Exact dimer ground states of a spin-(1, 1, 3/2, 3/2) chain with two dimers per cell

Each cell n ∈ ℤ has spins aₙ, bₙ, cₙ and dₙ of lengths 1, 1, 3/2 and 3/2 (ħ = 1), in that order. With Tₙ = aₙ + bₙ and Uₙ = cₙ + dₙ,

H = D + λV, D = Σₙ [0.5 Tₙ² + 0.5 Uₙ²], V = Σₙ [dₙ·Tₙ₊₁ + 2 dₙ·Tₙ + 2 bₙ·Uₙ].

Singlets on these dimers have energy 0. Bracket the range −λ₋ ≤ λ ≤ λ₊ in which no state is lower.

Bounds are rounded outwards (lower ones down, upper ones up), but values after ≈ are rounded to the nearest. Percentages come from the printed bounds.

If C is a spin, or a sum of spins, outside a dimer of total spin T, and has length at most ℓ, then −r T²/2 ≤ C·T ≤ ℓ T²/2, with r = 1 for ℓ = ½ and ℓ + 1 otherwise, the triplet being the worst case. H ≥ 0 as long as each dimer's term in D pays for its terms in λV.

For λ > 0, the terms of V, grouped by dimer, obey (dₙ₋₁ + dₙ)·Tₙ + dₙ·Tₙ ≥ −(4 + 5/2) Tₙ²/2 and 2 bₙ·Uₙ ≥ −4 Uₙ²/2, so λ₊ ≥ 2/13. H is also the sum of the translates of

0.5 T₂² + 0.5 U₂² + λ[d₁·T₂ + 2 d₂·T₂ + 2 b₂·U₂],

which on d₁…d₂ first turns negative at |λ| = 0.2120 for total spin ½, 0.2409 for 3/2, 0.3107 for 5/2 and 0.4527 for 7/2 (and no sooner for any other), so λ₊ ≥ 0.212.

Any state with ⟨λV⟩ < 0 wins once |λ| > ⟨D⟩/|⟨V⟩|. Trial states that gained little or nothing are left out. As a product state that repeats every cell, couple b₁ + c₁ (spin 5/2) with d₁ to total spin 1, pointing up, so that ⟨b₁·d₁⟩ = −21/10, ⟨c₁·d₁⟩ = −63/20, ⟨bᶻ₁⟩ = 7/10, ⟨cᶻ₁⟩ = 21/20 and ⟨dᶻ₁⟩ = −3/4; point a₁ up. Per cell this has ⟨D⟩ = 33/10 and ⟨V⟩ = −327/40, so λ₊ ≤ 44/109 ≈ 0.4037. The best state of a finite run, with singlets elsewhere, gives λ₊ ≤ 0.2821 on a₁…d₁ (total spin 1) and 0.2635 on c₁…d₂ (1). Matrix-product states of bond dimension χ give λ₊ ≤ 1.6552/6.3755 ≤ 0.2597 (χ = 4), 1.5915/6.2851 ≤ 0.2533 (χ = 8) and 1.5749/6.2275 ≤ 0.2529 (χ = 16). Sharing each term among its copies in a cluster, equally or optimally, gives these lower bounds on λ₊:

best cluster tried of each length | equal shares | optimized | short of 0.2529 by | time
d₁…d₂ | 0.212 | 0.212 | 16% | 0.06 s
a₁…b₂ | 0.196 | 0.2455 | 2.9% | 0.1 s
a₁…c₂ | 0.196 | 0.2455 | 2.9% | 1 s

So 0.2455 ≤ λ₊ ≤ 0.2529. The lower bound comes from the row a₁…b₂, and the upper from the state with χ = 16, by separate certificates that are not printed.

For λ < 0, the terms of −V, grouped by dimer, obey −(dₙ₋₁ + dₙ)·Tₙ − dₙ·Tₙ ≥ −(3 + 3/2) Tₙ²/2 and −2 bₙ·Uₙ ≥ −2 Uₙ²/2, so λ₋ ≥ 2/9. H is also the sum of the translates of

0.5 T₂² + 0.5 U₂² + λ[d₁·T₂ + 2 d₂·T₂ + 2 b₂·U₂],

which on d₁…d₂ first turns negative at |λ| = 0.4629 for total spin 3/2, 0.3032 for 5/2, 0.3709 for 7/2 and 0.4308 for 9/2 (and no sooner for any other), so λ₋ ≥ 0.303.

As a product state that repeats every cell, couple a₁ + d₁ (spin 5/2) with c₁ to total spin 1, pointing up, so that ⟨a₁·c₁⟩ = −21/10, ⟨c₁·d₁⟩ = −63/20, ⟨aᶻ₁⟩ = 7/10, ⟨dᶻ₁⟩ = 21/20 and ⟨cᶻ₁⟩ = −3/4; point b₁ up. Per cell this has ⟨D⟩ = 33/10 and ⟨V⟩ = 1497/200, so λ₋ ≤ 220/499 ≈ 0.4409. Finite runs give λ₋ ≤ 0.4182 on a₁…d₁ (total spin 1) and 0.3664 on c₁…d₂ (1). Matrix-product states give λ₋ ≤ 1.5755/4.6371 ≤ 0.3398 (χ = 4), 1.3802/4.1884 ≤ 0.3296 (χ = 8) and 1.3706/4.1673 ≤ 0.3289 (χ = 16). Clusters give these lower bounds on λ₋:

best cluster tried of each length | equal shares | optimized | short of 0.3289 by | time
d₁…d₂ | 0.303 | 0.303 | 7.9% | 0.07 s
a₁…b₂ | 0.278 | 0.3216 | 2.2% | 0.1 s
a₁…c₂ | 0.278 | 0.3216 | 2.2% | 1 s

So 0.3216 ≤ λ₋ ≤ 0.3289. The lower bound comes from the row a₁…b₂, and the upper from the state with χ = 16, by separate certificates that are not printed.